Boundary terms in a cluster bound for the extended Hubbard model on a chain with triangles, four-rings and four sites per cell at n = 1

Spin-½ electrons move on an infinite one-dimensional lattice with sites A, B, C and D in each cell. Each cell's bonds, with the far end's cell offset in brackets, are of three types:
  α: A–B, A–C, B–D, C–D
  β: B–C
  γ: B–C(1), C–B(1)
Coordination numbers are 2 for A and D, and 5 for B and C.

  H = Σ_bonds [−t T_ij + V q_i q_j] + Σ_sites (U/2) q_i²,

with T_ij = Σ_σ (c†_iσ c_jσ + h.c.) and q_i = n_i − 1. Here t = 1, V = 1.5 and U = 16. There is n = 1 electron per site, and e is the ground-state energy per site.

Take the cluster B0 A1 B1 C1 D1 B2, with sites numbered 1 to 6 in that order. Sites are named by position, so B1 is site B of cell 1. Which equalities between the means of equivalent operators raise its lower bound on e most, once the weights of H's own terms are optimized?

Bounds are rounded outwards (lower ones down, upper ones up). Gaps and percentages come from the printed numbers.

Averaging a ground state over the lattice's symmetries keeps its energy and gives equivalent terms equal means. The equivalent sites are A ~ D and B ~ C. So if a cluster operator h has the same total coefficient, for each type of term, as one cell of H − μ Σ q_i, then 4e = ⟨h⟩, which is at least the lowest level λ of h over all sectors of particle number and Sᶻ. Each bound has its own best μ, and a cluster's means refer to a mixture of the lowest states of h with the right density. The cluster has the bonds α 23 24 35 45, β 34, γ 14 46. Equal weights give
  h = −(T_14 + T_23 + T_24 + T_34 + T_35 + T_45 + T_46) + 8(q_2² + q_5²) + 4(q_1² + q_3² + q_4² + q_6²) + 1.5(q_1 q_4 + q_2 q_3 + q_2 q_4 + q_3 q_4 + q_3 q_5 + q_4 q_5 + q_4 q_6) − μ[(q_2 + q_5) + 0.5(q_1 + q_3 + q_4 + q_6)],
and e ≥ −0.4392 at μ ≈ 0.82. The largest sector has 400 states. Some of the means that should agree are (uncertified)
  q_1² 0.055, q_3² 0.066, q_4² 0.135;
  T_23 0.512, T_24 0.243;
  q_1 0.003, q_3 −0.015, q_4 0.008.
The optimized weights, at μ = 0.57, round to
  h = −0.92(T_23 + T_35)/2 − 3.08(T_24 + T_45)/2 − T_34 − 2(T_14 + T_46)/2 + 16(q_2² + q_5²)/2 + 0.9(q_1² + q_6²)/2 + 0.56 q_3² + 14.54 q_4² + 3.9(q_2 q_3 + q_3 q_5)/2 + 2.1(q_2 q_4 + q_4 q_5)/2 + 1.5 q_3 q_4 + 3(q_1 q_4 + q_4 q_6)/2 − 1.14(q_2 + q_5)/2 − 0.25(q_1 + q_6)/2 − 0.56 q_3 − 0.33 q_4.
With 0, 1, 2, … electrons the lowest levels are about 44.78, 22.68, 11.30, 1.32, 0.12, −0.67, −1.155, −1.149, −0.90, −0.21, 8.72, 18.83, 40.22. The proved minimum gives e ≥ −1.1546/4 ≥ −0.2887.

Upper bounds come from trial states. Uncorrelated sites, filled at random so as to minimize just the on-site terms, have energy 0. A Hartree–Fock state in a doubled cell (local spins up to 0.49, hardly any net spin) gives e ≤ −0.2043. Matrix-product states of bond dimension 16, 40 and 100 give e ≤ −0.2421, −0.2480 and −0.2498. A gap is the distance from a lower bound to −0.2498, relative to the energy 0.2498 gained over the uncorrelated sites.

If operators F and G are equivalent in the lattice, a multiple of F − G may be added to h, and the best one forces ⟨F⟩ = ⟨G⟩. Below, operators are averaged over the permutations generated by (2 5) and (1 6). We write S_i for the spin at i, X_ij = Σ_σ (c†_iσ c_jσ + h.c.)(n_i,−σ − ½), Y_ij = Σ_σ (c†_iσ c_jσ + h.c.)(n_i,−σ − n_j,−σ)² and S_ij = ½ c†_i σ c_j + h.c. (σ being the Pauli matrices). For the five types of operator whose means disagree most, among simple ones on up to three orbitals, imposing just the most violated relation gives
  X_31 − X_13, with mean 0.251: e ≥ −0.2801;
  S_2·S_4 − S_2·S_3, with mean 0.088: e ≥ −0.2858;
  S_3·S_25 − S_4·S_25, with mean 0.038: e ≥ −0.2879;
  Y_23 − Y_24, with mean 0.018: e ≥ −0.2853;
  S_3·S_24 − S_4·S_23, with mean 0.015: e ≥ −0.2876.
Each step below makes such trials and keeps the best, reoptimizing all coefficients. An arrow is a translation, and ~ another symmetry.
step | F | G | their sites | ⟨F⟩, ⟨G⟩ before | both after | lower bound | its rise as a share of the starting gap
1 | X_31 | X_13 | B1 B0 ~ B0 B1 | 0.136, −0.115 | 0.013 | −0.2801 | 22%
2 | Y_23 | Y_24 | A1 B1 ~ A1 C1 | 0.317, 0.303 | 0.300 | −0.2776 | 6.4%
3 | q_3² S_2·S_4 | q_4² S_2·S_3 | B1 A1 C1 ~ C1 A1 B1 | −0.007, −0.014 | −0.014 | −0.2767 | 2.3%
4 | S_4·S_25 | S_3·S_25 | C1 A1 D1 ~ B1 A1 D1 | 0.007, −0.008 | −0.001 | −0.2765 | 0.5%
5 | X_43 | X_34 | C1 B1 ~ B1 C1 | 0.004, 0.0001 | 0.003 | −0.2764 | 0.3%
6 | S_2·S_4 | S_2·S_3 | A1 C1 ~ A1 B1 | −0.320, −0.323 | −0.320 | −0.2764 | 0%

At step 3 the largest mismatch, 0.013 between S_4·S_25 and S_3·S_25, would have gained 0.0002, against 0.0009 for the one kept.

Optimizing the weights of H's terms imposes 6 relations and gives −0.2887. Whole families, with P_ij = c†_i↑ c†_i↓ c_j↓ c_j↑ + h.c. and R_kij = c†_k↑ c†_k↓ (c_i↓ c_j↑ + c_j↓ c_i↑) + h.c., add to that:
family | more relations | lower bound | share of that gap closed
+ X_ij | 5 | −0.2798 | 23%
+ Y_ij | 1 | −0.2853 | 8.7%
+ S_i·S_j | 1 | −0.2858 | 7.5%
+ S_k·S_ij | 3 | −0.2864 | 5.9%
+ q_k² S_i·S_j | 3 | −0.2869 | 4.6%
+ q_k² T_ij | 3 | −0.2881 | 1.5%
+ R_kij | 3 | −0.2881 | 1.5%
+ q_i q_j² | 5 | −0.2882 | 1.3%
+ P_ij | 1 | −0.2883 | 1.0%
+ q_k T_ij | 3 | −0.2884 | 0.8%
+ q_k S_i·S_j | 3 | −0.2884 | 0.8%
+ the families on up to two orbitals together | 14 | −0.2772 | 30%
+ the families on up to three orbitals together | 33 | −0.2761 | 32%
The first eight families' largest mismatches at the optimized weights are X_31 0.136 against X_13 −0.115; Y_23 0.323 against Y_24 0.305; S_2·S_4 −0.306 against S_2·S_3 −0.394; S_3·S_25 0.023 against S_4·S_25 −0.015; q_2² S_4·S_5 −0.004 against q_2² S_3·S_5 −0.007; q_2² T_45 0.005 against q_2² T_35 0.001; R_324 0.011 against R_423 0.007; q_1 q_3² 0.001 against q_3 q_1² −0.001.
The families q_i² q_j² and q_k q_i q_j, with two relations in all, gain next to nothing alone and have no row. The last row took 1 s from a warm start, and the six chosen relations reach 98% of its gain over their starting point.

The gap 0.0263 of the best bound splits among the terms of H by the difference of their uncertified means:
term | coefficient per site | mean in the bound | in the best trial state | part of the gap
q_i² on A and D | 4 | 0.0238 | 0.0234 | −0.0016
q_i² on B and C | 4 | 0.0535 | 0.0412 | −0.0492
T_ij on α bonds | −1 | 0.3281 | 0.3453 | −0.0172
q_i q_j on α bonds | 1.5 | −0.0110 | −0.0113 | −0.0005
T_ij on β bonds | −0.25 | 0.1049 | 0.0295 | 0.0189
q_i q_j on β bonds | 0.375 | −0.0035 | −0.0010 | 0.0009
T_ij on γ bonds | −0.5 | 0.4051 | 0.2636 | 0.0708
q_i q_j on γ bonds | 0.75 | −0.0141 | −0.0085 | 0.0042

Result: −0.2761 ≤ e ≤ −0.2498, a gap of 11%. The lower bound comes from adding the families on up to three orbitals together, by a separate certificate that is not shown. The best mean-field energy found, −0.2043, is too high by 0.0455 to 0.0718.